The order of levels in a well with an algebraic tail in two dimensions

(a) A particle in two dimensions has H = −∇² + V with V = −60/(1 + r²) − 6/(1 + r²)² (ħ²/2m = 1). Let E(n, ℓ) be the level with n radial nodes and angular momentum ℓ ≥ 0. Place E(1, 0) among the nodeless levels E(0, ℓ).
(b) Place E(1, 2) among the nodeless levels E(0, ℓ). The rest is as in (a).

Bounds are rounded outwards (lower ones down, upper ones up). Percentages come from the rounded numbers as printed.

(a) Sector ℓ = 0. Here ∇²ψ = ψ″ + ψ′/r, with weight r. Put y = 1/(1 + r²) ∈ (0, 1], so that y′ = −2ry², r² = 1/y − 1 and V = −60y − 6y². Let ξ = P exp(−∫W dr) have one node. States that vanish at ξ's node form a subspace of codimension one, on which Barta's argument works on each side, so E(1, 0) ≥ inf U with U = Hξ/ξ = V + div W − W² + (2WP′ − ∇²P)/P and div W = W′ + W/r. W is chosen to cancel the pole, and primes mean d/dr. Take P = y − 7/8 and W = 6ry. Then
  2WP′ − ∇²P = 32y³ − 28y² = 32y²(y − 7/8)
  V + div W − W² = 42y² − 96y
  U = 74y² − 96y
  U + 187/6 = 187/6 − 96y + 74y² = 74(y − 24/37)² + 7/222 ≥ 0
so E(1, 0) ≥ −187/6 > −31.17.

Take φ = y³ and the orthogonal χ = (y − 5/6)φ. Matrix elements are taken as (g, Hh) = ∫(g′h′ + Vgh). Averaging over the normalized φ², ⟨yⁿ⁺¹⟩/⟨yⁿ⟩ = (n + 5)/(n + 6), so ⟨y⟩ = 5/6, ⟨y²⟩ = 5/7, ⟨y³⟩ = 5/8 and ⟨y⁴⟩ = 5/9. Then
  (φ, Hφ) = ⟨−24y − 42y²⟩ = −20 − 30 = −50
  (φ, Hχ) = ⟨20y + 23y² − 54y³⟩ = 50/3 + 115/7 − 135/4 = −55/84
  (χ, Hχ) = ⟨−50y/3 − 55y²/6 + 94y³ − 70y⁴⟩ = −125/9 − 275/42 + 235/4 − 350/9 = −145/252
  ‖χ‖² = ⟨25/36 − 5y/3 + y²⟩ = 25/36 − 25/18 + 5/7 = 5/252
The Ritz values solve (E + 50)(E + 29) = 605/28, so E(0, 0) ≤ −79/2 − √((21/2)² + 605/28) = −79/2 − √6461/7 < −50.98 and E(1, 0) ≤ −79/2 + √((21/2)² + 605/28) = √6461/7 − 79/2 < −28.01.

Sector ℓ = 1, where ψ = rf(r) times a harmonic and the weight is r³. The state f = y^a has ⟨yⁿ⁺¹⟩/⟨yⁿ⟩ = (2a + n − 2)/(2a + n), and kinetic energy 8a(a − 1)/(2a + 1). So ⟨H⟩ = 8a(a − 1)/(2a + 1) − 60(a − 1)/a − 6(a − 1)(2a − 1)/(a(2a + 1)), which has a minimum near a = 4.21, and a = 4 gives E(0, 1) ≤ 32/3 − 45 − 7/2 = −227/6 < −37.83.

Sector ℓ = 2, where ψ = r²f(r) times a harmonic and the weight is r⁵. Here H ≥ inf U with U = V + div W − W² and div W = W′ + 5W/r. For W = r(10y − 7y²/2),
  div W = 40y + 13y² − 14y³ and W² = 100y − 170y² + 329y³/4 − 49y⁴/4
  U = −120y + 177y² − 385y³/4 + 49y⁴/4
  U + 138/5 = 138/5 − 120y + 177y² − 385y³/4 + 49y⁴/4 = (y − 3/5)²[(1 − y)(693/10 − 49y/4) + 2757/800] + (1587/800)(y − 97/115)² ≥ 0
so E(0, 2) ≥ −138/5 = −27.6.

So E(0, 1) < E(1, 0) < E(0, 2), with −31.17 ≤ E(1, 0) ≤ −28.01, a width of 14% of its numerical height above E(0, 0). Numerically (uncertified), E(1, 0) ≈ −28.464, E(0, 0) ≈ −51.011, E(0, 1) ≈ −37.995 and E(0, 2) ≈ −26.940.

(b) Sector ℓ = 2. Writing ψ = r²e^(2iθ)f(r) makes f a radial function in 6 dimensions, with ∇²f = f″ + 5f′/r and weight r⁵. Put y = 1/(1 + r²) ∈ (0, 1], so that y′ = −2ry², r² = 1/y − 1 and V = −60y − 6y². States that vanish at ξ's node form a subspace of codimension one, on which Barta's argument works on each side, so E(1, 2) ≥ inf U with U = Hξ/ξ = V + div W − W² + (2WP′ − ∇²P)/P and div W = W′ + 5W/r. Take P = y − 3/5 and W = r(17y/2 − 5y²). Then
  2WP′ − ∇²P = −30y² + 62y³ − 20y⁴ = (50y² − 20y³)(y − 3/5)
  V + div W − W² = −393y/4 + 633y²/4 − 130y³ + 25y⁴
  U = −393y/4 + 833y²/4 − 150y³ + 25y⁴
  U + 15 = 15 − 393y/4 + 833y²/4 − 150y³ + 25y⁴ = (1 − y)[(y − 2/5)²(1555/32 − 25y) + (1805/32)(y − 34/95)²] ≥ 0
so E(1, 2) ≥ −15.

Take φ = y^(7/2) and the orthogonal χ = (y − 4/7)φ. Averaging over the normalized φ², ⟨yⁿ⁺¹⟩/⟨yⁿ⟩ = (n + 4)/(n + 7), so ⟨y⟩ = 4/7, ⟨y²⟩ = 5/14, ⟨y³⟩ = 5/21 and ⟨y⁴⟩ = 1/6. Then
  (φ, Hφ) = ⟨−11y − 55y²⟩ = −44/7 − 275/14 = −363/14
  (φ, Hχ) = ⟨44y/7 + 241y²/7 − 69y³⟩ = 176/49 + 1205/98 − 115/7 = −53/98
  (χ, Hχ) = ⟨−176y/49 − 1048y²/49 + 699y³/7 − 87y⁴⟩ = −704/343 − 2620/343 + 1165/49 − 29/2 = −285/686
  ‖χ‖² = ⟨16/49 − 8y/7 + y²⟩ = 16/49 − 32/49 + 5/14 = 3/98
The Ritz values solve (E + 363/14)(E + 95/7) = 2809/294, so E(0, 2) ≤ −79/4 − √((173/28)² + 2809/294) = −79/4 − √6873/12 < −26.65 and E(1, 2) ≤ −79/4 + √((173/28)² + 2809/294) = √6873/12 − 79/4 < −12.84.

Sector ℓ = 3, where ψ = r³f(r) times a harmonic and the weight is r⁷. The state f = y^a has ⟨yⁿ⁺¹⟩/⟨yⁿ⟩ = (2a + n − 4)/(2a + n), and kinetic energy 16a(a − 2)/(2a + 1). So ⟨H⟩ = 16a(a − 2)/(2a + 1) − 60(a − 2)/a − 6(a − 2)(2a − 3)/(a(2a + 1)), which has a minimum near a = 4.18, and a = 4 gives E(0, 3) ≤ 128/9 − 30 − 5/3 = −157/9 < −17.44.

Sector ℓ = 4, where ψ = r⁴f(r) times a harmonic and the weight is r⁹. Here H ≥ inf U with U = V + div W − W² and div W = W′ + 9W/r. For W = 8ry,
  div W = 64y + 16y² and W² = 64y − 64y²
  U = 74y² − 60y
  U + 73/6 = 73/6 − 60y + 74y² = 74(y − 15/37)² + 1/222 ≥ 0
so E(0, 4) ≥ −73/6 > −12.17.

So E(0, 3) < E(1, 2) < E(0, 4), with −15.00 ≤ E(1, 2) ≤ −12.84, a width of 16% of its numerical height above E(0, 2). Numerically (uncertified), E(1, 2) ≈ −13.795, E(0, 2) ≈ −26.940, E(0, 3) ≈ −17.832 and E(0, 4) ≈ −10.651.